Bound states of a waveguide junction with three leads

↑ · ·
A B ·
C D E
↓ · ↓

The lettered columns are 1, 1 and 1 wide, and the rows, from the top, 2 and 2 high. Each arrow continues its row or column to infinity. With hard walls, bound the eigenvalues λₙ of −∇² below the continuum.

Bounds are rounded outwards (lower ones down, upper ones up). Gaps and binding energies come from the printed numbers.

The leads are 1 wide, so the continuum's edge is π² = 9.869604. Cutting off the leads and separating these pieces, with Neumann conditions on all sides that aren't entirely wall, can only lower any level that lies below the edge:

piece | size | hard on | levels/π²
AB | 2×2 | left, right | (1/2)² + 0 = 1/4; (1/2)² + (1/2)² = 1/2; too high: 1 + 0 = 1
CDE | 3×2 | left, right | (1/3)² + 0 = 1/9; (1/3)² + (1/2)² = 13/36; (2/3)² + 0 = 4/9; (2/3)² + (1/2)² = 25/36; too high: 1 + 0 = 1

With six values below 1, at most six levels lie there. Hard walls around AB (2×2, with 1/2) and CDE (3×2, with 13/36 and 25/36) prove at least three.

Cut each lead off. A hard wall at the cut raises the levels. A Robin wall with the coefficient κ = √(t − ε), where t is that lead's threshold, can only lower any level that lies below the energy ε. With ε at the edge, finite elements (Lehmann–Goerisch from below, Ritz from above) bracket the count:

lead kept, in widths | Robin levels ≥ | hard levels ≤ | count | time
0 | 2.399, 3.881, 5.598, 6.588, 8.949, 9.851, 11.39 | 2.541, 4.263, 6.382, 7.832, 10.39 | 4 to 6 | 0.3 s
1/2 | 2.476, 4.077, 5.966, 7.082, 9.266, 9.911 | 2.484, 4.106, 6.064, 7.290, 9.861, 10.67 | 5 | 0.4 s
3/2 | 2.479, 4.091, 6.013, 7.176, 9.402, 9.896 | 2.480, 4.092, 6.016, 7.185, 9.540, 10.21 | 5 | 0.5 s

Putting ε at each level gives the lower bounds below, and trial tails that decay at the rate κ give the upper ones. Binding is the edge minus the upper bound.

n | κ | lower | upper | binding/edge | gap/binding
1 | 2.718 | 2.47987 | 2.47988 | 74.9% | 0.00014%
2 | 2.403 | 4.09143 | 4.09145 | 58.5% | 0.00035%
3 | 1.963 | 6.01413 | 6.01418 | 39.1% | 0.0013%
4 | 1.639 | 7.18034 | 7.18041 | 27.2% | 0.0026%
5 | 0.6405 | 9.45915 | 9.45922 | 4.16% | 0.017%

So exactly five levels lie below the edge. The maps give the trial probabilities in percent (uncertified), with the sign of ψ, or ± where both signs matter.

n = 1, with under 1% in the leads:
11 13  ·
22 45  9

n = 2, with 1% in the leads:
+34 +30   ·
 ±5 −19 −11

n = 3, with 2% in the leads:
 ±9  ±7   ·
−29 ±16 +37

n = 4, with 5% in the leads:
±20 ±16   ·
±31 ±25  −3

n = 5, with 27% in the leads:
±17  ±4   ·
 +6 ±20 ±26